Rydberg blockade on a 28-site patch of the square lattice, at detuning Δ = 0

28 atoms sit on a square grid of spacing 1 (dots are empty):
  .  .  1  2  3  .
  .  .  4  5  6  .
  .  .  7  8  .  .
  9 10 11 12 13 14
 15 16 17 18 19 20
  .  . 21 22  .  .
  . 23 24 25  .  .
  . 26 27 28  .  .
A radius of 2.1 blockades 98 pairs. No such pair may be doubly excited. In units of half the Rabi frequency, H = −Σ σˣᵢ − Δk on the allowed configurations, where k counts excited atoms and Δ = 0. Bound the lowest energy E₀.

Bounds, including those on Hψ/ψ, ⟨k⟩ and the cliques' levels, are rounded outwards (lower ones down, upper ones up). Widths come from the printed bounds.

Keeping the blockade only inside the cliques {1,3}, {2,4,5,6,8}, {7,10,11,12,17}, {9,15,16}, {13,14,19,20}, {18,21,22,25}, {23}, {24,26,27,28} enlarges the space, which can only lower the energy. Each clique is then a superatom whose drive grows as √size, with lowest level −√5 > −2.237, −√4 = −2, −√3 > −1.733, −√2 > −1.415 and −√1 = −1, so E₀ ≥ −2×2.237 − 3×2 − 1.733 − 1.415 − 1 = −14.622.

Off-diagonal elements are ≤ 0, so E₀ ≥ min Hψ/ψ for any ψ > 0 (Barta). The N(k) configurations with k excitations leave at most F(k) atoms free to be excited. Take ψ = 0.5ᵏ. Then Hψ/ψ (last column) is lowest for an excited set that leaves the most free:
k | N | such a set | its free atoms | F | −k/0.5 − 0.5F ≥
0 | 1 | {} | {1…28} | 28 | −14
1 | 28 | {3} | {4,7…28} | 23 | −13.5
2 | 280 | {1,6} | {9,10,11,12,14…28} | 19 | −13.5
3 | 1268 | {1,6,14} | {9,10,11,15,16,17,18,21…28} | 15 | −13.5
4 | 2682 | {1,6,9,14} | {17,18,21…28} | 10 | −13
5 | 2442 | {1,6,9,12,20} | {21,23…28} | 7 | −13.5
6 | 843 | {1,6,11,14,15,22} | {23,26,27} | 3 | −13.5
7 | 60 | {1,6,9,12,20,21,26} | {} | 0 | −14
So this ψ gives E₀ ≥ −14.00. From above, ψ = 0.45ᵏ weights the rows by N×0.2025ᵏ ≈ 1, 5.67, 11.5, 10.5, 4.51, 0.832, 0.0581, 0.000838. The unrounded weights give ⟨k⟩ ≥ 2.428, so E₀ ≤ −(2/0.45)⟨k⟩ ≤ −10.79.

Now let ψ be any function of k. Barta gives E₀ ≥ −13.38 if every ratio r(k) = ψ(k+1)/ψ(k) has F(k)r(k) ≤ 13.38 − k/r(k−1). Rounding each down:
  r(0) = 13.38/28 → 0.4778
  r(1) = (13.38 − 1/0.4778)/23 → 0.4907
  r(2) = (13.38 − 2/0.4907)/19 → 0.4896
  r(3) = (13.38 − 3/0.4896)/15 → 0.4835
  r(4) = (13.38 − 4/0.4835)/10 → 0.5106
  r(5) = (13.38 − 5/0.5106)/7 → 0.5125
  r(6) = (13.38 − 6/0.5125)/3 → 0.5575
and finally 13.38 − 7/0.5575 ≈ 0.82 ≥ 0. This is a tridiagonal eigenproblem with squared off-diagonals (k+1)F(k) = 28, 46, 57, 60, 50, 42, 21. Rayleigh's upper bound replaces F(k) by its mean (k+1)N(k+1)/N(k), giving 28, 2²×280/28 ≈ 40.0, 3²×1268/280 ≈ 40.8, 4²×2682/1268 ≈ 33.8, 5²×2442/2682 ≈ 22.8, 6²×843/2442 ≈ 12.4, 7²×60/843 ≈ 3.49.

Or each excited atom brings its own factor:
atoms | neighbours | factor | true occupation ≈
3, 26 | 3: {1,2,5,6} | 0.6 | 0.17
9, 20 | 9: {10,11,15,16} | 0.58 | 0.17
14, 15 | 14: {12,13,19,20} | 0.58 | 0.16
1, 28 | 1: {2,3,4,5,7} | 0.6 | 0.12
2, 27 | 2: {1,3,4,5,6,8} | 0.46 | 0.07
6, 23 | 6: {2,3,4,5,8,13} | 0.53 | 0.11
4, 25 | 4: {1,2,5,6,7,8,11} | 0.53 | 0.08
10, 19 | 10: {7,9,11,12,15,16,17} | 0.4 | 0.06
5, 24 | 5: {1,2,3,4,6,7,8,12} | 0.28 | 0.03
7, 22 | 7: {1,4,5,8,10,11,12,17} | 0.46 | 0.09
13, 16 | 13: {6,8,11,12,14,18,19,20} | 0.42 | 0.05
8, 21 | 8: {2,4,5,6,7,11,12,13,18} | 0.39 | 0.07
11, 18 | 11: {4,7,8,9,10,12,13,16,17,18,21} | 0.48 | 0.04
12, 17 | 12: {5,7,8,10,11,13,14,17,18,19,22} | 0.45 | 0.04
Of the 7604 configurations, none is worse than the first of these three:
  none excited, all free: −4×0.6 − 4×0.46 − 4×0.53 − 2×0.28 − 2×0.39 − 4×0.58 − 2×0.4 − 2×0.48 − 2×0.45 − 2×0.42 ≥ −13.520
  {3,8,10,19,21,26} excited, none free: −2/0.6 − 2/0.39 − 2/0.4 ≥ −13.462
  {1,8,10,19,21,26} excited, none free: −2/0.6 − 2/0.39 − 2/0.4 ≥ −13.462
So E₀ ≥ −13.520, against −14.00 with one factor.

Barta's and Rayleigh's bounds, each optimized separately, with parameters counted after symmetry and widths relative to the 11.0802 that driving provably gains:
  ψ(k), from the two tridiagonal eigenvalues (7 parameters): [−13.3752, −10.8251], 23%
  a factor per excited atom (14 parameters): [−13.4799, −11.0163], 22%
  × a function of k (20 parameters, 0.2 s): [−12.6167, −11.0290], 14%
  × a factor per free atom (34 parameters, 0.5 s): [−11.2959, −11.0778], 2.0%
  × pair factors at distance 2 in the blockade graph (97 parameters, 5 s): [−11.1927, −11.0786], 1.0%
  eigenvector (all 7604 configurations): [−11.0803, −11.0802]

Elsewhere ψ(k) gives [−5.67, −5.18] at Δ = −4, [−21.73, −17.42] at Δ = 2 and [−141.05, −140.17] at Δ = 20. For large Δ the ends approach −7Δ − 21/Δ and −7Δ − 3.49/Δ.